Heat-bath dynamics of the paths of a 3-state Markov chain

A doubly infinite sequence of the letters a, b, c is a stationary Markov chain, whose transition matrix is [[2,1,1], [2,2,0], [1,2,1]]/4. At rate 1 each site is redrawn given all the others. Bound the generator's gap Δ in equilibrium.

All bounds are rounded outwards (lower ones down, upper ones up). The percentage width comes from the printed bounds, as does the percentage after “at least”, which is rounded down.

Minus the generator is H = Σhᵢ, with projectors hᵢ = 1 − (conditional average over site i). In each context, with a dot for that site, the odds of a:b:c are
4:2:1 in a·a
1:1:1 in a·b
2:0:1 in a·c
1:1:0 in b·a
1:2:0 in b·b
2:4:1 in c·a
1:4:2 in c·b
1:0:1 in c·c
Elsewhere its value is forced.
The moves connect all fillings of 2 or more sites, so only constants are invariant.

Path coupling gives Δ ≥ κ if a one-site difference between two copies always heals faster, by κ, than it spreads. The same update rule extends to forbidden configurations, so the copies may pass through those. The difference heals at rate 1, and spreads at the total variation by which it shifts a neighbour's law. When the site beyond is a, b, c, that is:
difference | left | right | worst total
a/b | 5/21, 1/6, 1/7 | 3/14, 1/3, 1/3 | 4/7
a/c | 2/7, 1/2, 4/7 | 2/7, 5/21, 1/6 | 6/7
b/c | 1/3, 2/3, 4/7 | 3/14, 2/7, 1/2 | 7/6
So κ = 1 − 7/6 = −1/6, which fails.

On 2 free sites (in parentheses) between fixed ones, the slowest blocks of H are
b(aa,ab,ac,ba,bb)b: [[7,−2,−2,−3,0], [−2,8,−2,0,−4], [−2,−2,4,0,0], [−3,0,0,7,−4], [0,−2,0,−2,4]]/6, characteristic polynomial x(x − 1)(x − 2)(9x² − 18x + 7), eigenvalues 0, (3 − √2)/3, 1, (3 + √2)/3, 2
b(aa,ac,ba)c: [[5,−2,−3], [−4,4,0], [−3,0,3]]/6, characteristic polynomial x(6x² − 12x + 5), eigenvalues 0, (6 − √6)/6, (6 + √6)/6
c(aa,ab,ac,ba,bb,ca,cb,cc)b: [[58,−14,−14,−24,0,−6,0,0], [−14,64,−14,0,−24,0,−12,0], [−14,−14,49,0,0,0,0,−21], [−12,0,0,46,−28,−6,0,0], [0,−6,0,−14,32,0,−12,0], [−12,0,0,−24,0,72,−24,−12], [0,−6,0,0,−24,−6,48,−12], [0,0,−21,0,0,−6,−24,51]]/42, characteristic polynomial x(x − 2)³(6174x⁴ − 24696x³ + 35763x² − 22134x + 4925), eigenvalues 0, 0.578, 0.830, 1.17, 1.42, …
c(aa,ac,ba,ca,cc)c: [[44,−14,−24,−6,0], [−28,49,0,0,−21], [−12,0,18,−6,0], [−12,0,−24,57,−21], [0,−21,0,−21,42]]/42, eigenvalues 0, 1/2, 1, 3/2, 2

A short certificate, checked exactly, is M = {h₁,h₂} + ΣᵢΣ_P aᵢ(P) Pᵢ ≥ 0, where h = ΣP, with one projector P for each context:
context | a₁, a₂ | 1 − Σa
a·a | 0.45, 0.25 | 0.3
a·b | 0.15, 0.55 | 0.3
a·c, c·c | 0.2, 0.5 | 0.3
b·a | 0.4, 0.3 | 0.3
b·b | 0.5, 0.2 | 0.3
c·a | 0.55, 0.15 | 0.3
c·b | 0.35, 0.35 | 0.3
The anticommutators have total weight 1 at distance 1, as in H², and farther terms commute and have products ≥ 0. So the translates of M add up to at most H² − 0.3H, and Δ ≥ 0.3.

The transfer matrix on a, b, c is [[2,1,1], [2,2,0], [1,2,1]]/4. From (x − 1)(16x² − 4x + 1) = 0 its top eigenvalue is 1, with left vector (6, 5, 2) and right (1, 1, 1). So P(aa) = 3/13, P(ab) = 3/26, P(ac) = 3/26, P(ba) = 5/26, P(bb) = 5/26, P(ca) = 1/26, P(cb) = 1/13, P(cc) = 1/26.

Upper bounds. A test function Σₓe^(ikx)uₓ gives Δ ≤ f/S, its Dirichlet form over its variance, per site. Below, [w] is 1 where the string w occurs and 0 elsewhere. For u = [b] − [c] at k = 0, f sums probability × rate × |change|² over one direction of each move that contributes: a(b→a)a 3/52 × 4/7 × 1; a(b→a)b 3/52 × 1/3 × 1; a(c→a)a 3/104 × 4/7 × 1; a(c→a)b 3/52 × 1/3 × 1; a(c→a)c 3/104 × 2/3 × 1; a(c→b)a 3/104 × 2/7 × 4; a(c→b)b 3/52 × 1/3 × 4; b(b→a)a 5/52 × 1/2 × 1; b(b→a)b 5/52 × 1/3 × 1; c(b→a)a 1/26 × 2/7 × 1; c(b→a)b 1/26 × 1/7 × 1; c(c→a)a 1/104 × 2/7 × 1; c(c→a)b 1/52 × 1/7 × 1; c(c→a)c 1/104 × 1/2 × 1; c(c→b)a 1/104 × 4/7 × 4; c(c→b)b 1/52 × 4/7 × 4. S is the Fourier sum of the covariances at all distances. The best few distinct bounds from each length of string, with k the best multiple of π/2 or π/3 for each u:
u | mean | covariance at distance 0, 1, … | k | S | f | Δ ≤
[b] | 5/13 | 40/169, 15/338, −5/1352 | 0 | 680/2197 | 421/2184 | 0.623
[c] | 2/13 | 22/169, 5/338, −3/676 | π/3 | 2/13 | 159/1456 | 159/224
[a] − [b] | 1/13 | 142/169, 37/338, −17/676 | π/3 | 274/273 | 3077/4368 | 0.702
[b] − [c] | 3/13 | 82/169, 17/169, −7/1352 | 0 | 1446/2197 | 131/336 | 0.593
[ac] | 3/26 | 69/676, −9/676, −33/5408 | π/3 | 5/52 | 127/1456 | 127/140
[bb] | 5/26 | 105/676, 10/169, 15/1352 | 0 | 2565/8788 | 505/2184 | 0.793
[bac] | 5/104 | 495/10816, −25/10816, −25/10816 | 2π/3 | 139/2704 | 359/5824 | 1.20
[bbb] | 5/52 | 235/2704, 105/2704, 5/338 | 0 | 0.1987 | 285/1456 | 0.986
Optimizing u on 2, 3, 4, 5, 6 sites (5, 13, 34, 89, 233 parameters, 0.2 s) gives Δ ≤ 0.4863, 0.48021, 0.47997, 0.47994, 0.47994 at k = 5π/16.

Lower bounds. Let εₘ be the least nonzero level of m consecutive terms with the worst fixed boundary. Terms more than 1 apart commute, so their products are ≥ 0, and ‖h‖ ≤ 1. Squaring the block and adding its translates, as Knabe did, then gives Δ ≥ (mεₘ − 1)/(m − 1). Gosset and Mozgunov's weights j(m + 1 − j) on the terms give (28/27)(ε₆ − 3/28) at m = 6. More flexibly, a semidefinite program makes Σᵢⱼhᵢhⱼ/(m − |i − j|) − γΣhᵢ/m + Y⊗1 − 1⊗Y ≥ 0 on the block, where Y acts on the excited states of m − 1 terms, within each class of strings that they connect. Over all translates Y cancels and only distant products are missing, so H² ≥ γH and Δ ≥ γ.
m | largest matrix | εₘ ≥ | that boundary | Knabe | Gosset–Mozgunov | unknowns in Y | γ | seconds
2 | 8 | 1/2 | c…c | none | none | 16 | 0.389 | 0.03
3 | 21 | 0.5026 | b…b | 0.2539 | 0.281 | 155 | 0.4712 | 0.06
4 | 55 | 0.5064 | a…c | 0.341 | 0.364 | 1180 | 0.4786 | 0.6
5 | 144 | 0.5015 | c…c | 0.376 | 0.392 | 8394 | 0.47964 | 82
6 | 377 | 0.4919 | b…c | 0.390 | 0.399 | – | not run | 0.3

What mattered at m = 4. Each version of that inequality is limited by a worst block state (uncertified), whose products at distance 0, 1, … add up to about the best γ, in units of its energy. With Y = 0 it has 4, 21, 46, 29% of its energy on successive terms, whereas Y forces equal shares.
version | % of its energy in the leading contexts | products by distance | γ
Y = 0 | a·c: 28, a·a: 26, b·a: 16, c·a: 14, the rest: 16 | 1.000, −0.663, 0.009, 0.0001 | 0.345
no products beyond distance 1 | a·b: 29, a·a: 16, b·a: 12, b·b: 12, the rest: 31 | 1.000, −0.572 | 0.428
full | a·b: 27, a·a: 21, b·a: 14, b·b: 10, the rest: 28 | 1.000, −0.537, 0.015, 0.001 | 0.4786

So 0.47964 ≤ Δ ≤ 0.47994, a width of 0.063% of the upper bound. The level ε₆ exceeds Δ by at least 2.4%.